Enclosing the natural occupation numbers of lumazine

Lumazine, C₆H₄N₄O₂, has the SMILES O=c1[nH]c(=O)c2nccnc2[nH]1, whose order numbers its heavy atoms. It is held planar, with these (y, z) in Å: O1 (1.13, −3.37), C2 (0.58, −2.29), N3 (−0.80, −2.13), C4 (−1.56, −0.94), O5 (−2.77, −0.97), C6 (−0.71, 0.28), N7 (−1.30, 1.48), C8 (−0.50, 2.54), C9 (0.90, 2.41), N10 (1.51, 1.23), C11 (0.69, 0.16), N12 (1.28, −1.09). Hydrogens lie on the outer bisectors, with N–H = 1.01 Å and C–H = 1.09 Å. Ĥ is the Coulomb Hamiltonian of 8 of its 14 valence π electrons (76 electrons in all are frozen) in 8 orbitals: π₄² π₅² π₆² π₇² of Hartree–Fock (RHF) in 6-31G, and the lowest 4 of the 5 virtual π combinations closest to the STO-3G space. Its rounded integrals define a finite-basis problem, not the continuum one. Energies are in mEh, with totals counted from E(RHF) = −596.821 Eh. The Fock levels are π₄ −508 (22% on N12), π₅ −465 (33% on N10), π₆ −440 (42% on N3), π₇ −369 (23% on C8), π₈ 98, π₉ 141 (36% on C11), π₁₀ 212 (29% on C2) and π₁₁ 281 (21% on C2). Percentages are uncertified weights of orbitals on atoms and, below, of vectors in excitations i → a of the RHF determinant (only the largest are listed).

ψ is the lowest of 1764 ¹A′ states (in Cs), and n₁ ≥ … ≥ n₈ are the eigenvalues of its spin-summed one-electron density matrix. Given sharp floors L under its energy and β under the next level, bound them from the energies E and occupations of trial states φ: the normalized Møller–Plesset wavefunctions through a given order. Bounds are rounded outwards. Widths are taken from the printed bounds; other table entries, intermediate steps and diagnostics use unrounded values.

As an exception, sums of occupations come from their rounded bounds. The margin (±) from Weyl's inequality is rounded up.

The second ¹A′ level (78% π₇ → π₈), rounded down, is β = 216. A verified Cholesky factorization of Ĥ − β plus a rank-one term proves that only ψ lies below it (this step needs the whole matrix, and is not timed below). A converged Temple bound gives L ≈ −56.6541. By Eckart, the angle between φ and ψ has sin²θ ≤ (E − L)/(β − L). Half of any orbital's occupation is a probability, sin²α, and no measurement separates two states by more than their angle, so α moves by at most θ. By min–max this holds for each n_k.

Order 2 lies 2.0252 above L, so θ ≤ arcsin √(2.0252/272.654) ≈ 0.08630. Its n₅ = 0.0427 has α = 0.1466, so ψ's lies between 2 sin²(0.1466 − θ) and 2 sin²(0.1466 + θ), in [0.007, 0.107]. Its n₄ = 1.9599 has α = 1.4287, so ψ's lies between 2 sin²(1.4287 − θ) and 2 sin²(1.4287 + θ), in [1.897, 1.994]. Weyl's inequality with the trace distance gives only n₅ = 0.0427 ± 0.173, which does not even prove it positive. The last column divides by the uncertified true n₅ = 0.0594.
φ | dimension | ms to find φ | E − L | θ ≤ | true θ (uncertified) | n₄ of φ | of ψ | n₅ of φ | of ψ | width/n₅
RHF | 1 | <0.1 | 56.7 | 0.474 | 0.27 | 2 | [1.584, 2] | 0 | [0, 0.416] | 7.0
order 1 | 153 | 2 | 8.82 | 0.181 | 0.12 | 1.9761 | [1.835, 2] | 0.0251 | [0, 0.167] | 2.8
order 2 | 1195 | 4 | 2.03 | 0.0863 | 0.057 | 1.9599 | [1.897, 1.994] | 0.0427 | [0.007, 0.107] | 1.7
order 3 | 1747 | 5 | 0.493 | 0.0426 | 0.028 | 1.9517 | [1.922, 1.975] | 0.0514 | [0.027, 0.082] | 0.93
order 4 | 1764 | 6 | 0.120 | 0.0210 | 0.014 | 1.9476 | [1.933, 1.961] | 0.0557 | [0.042, 0.071] | 0.49
order 6 | 1764 | 8 | 0.00683 | 0.00501 | 0.0031 | 1.9447 | [1.9413, 1.9480] | 0.0587 | [0.0554, 0.0622] | 0.11
order 8 | 1764 | 10 | 0.000383 | 0.00119 | 0.00071 | 1.9442 | [1.9433, 1.9450] | 0.0593 | [0.0585, 0.0602] | 0.029

With order 8's θ ≤ 0.00119:
occupation | φ's natural orbital | in φ | α | in ψ
n₁ | 63% π₄ | 1.9845 | 1.4826 | [1.98407, 1.98491]
n₂ | 81% π₆ | 1.9773 | 1.4641 | [1.9768, 1.9779]
n₃ | 61% π₅ | 1.9469 | 1.4071 | [1.9461, 1.9477]
n₄ | 53% π₇ | 1.9442 | 1.4029 | [1.9433, 1.9450]
n₅ | 80% π₈ | 0.0593 | 0.1731 | [0.0585, 0.0602]
n₆ | 80% π₉ | 0.0497 | 0.1583 | [0.0489, 0.0505]
n₇ | 78% π₁₀ | 0.0221 | 0.1053 | [0.02162, 0.02262]
n₈ | 75% π₁₁ | 0.0160 | 0.0895 | [0.01556, 0.01642]

The weak occupations, from n₅ on, add up to [0.1445, 0.1498], while 8 less the others gives [0.1444, 0.1498]. Between 0.02 and 1.98, a common rule for choosing active orbitals, lie n₂ to n₇, and provably no others. Lowering L by 0.1 would widen n₅ to [0.046, 0.074], by 1 to [0.025, 0.108] and by 10 to [0, 0.252].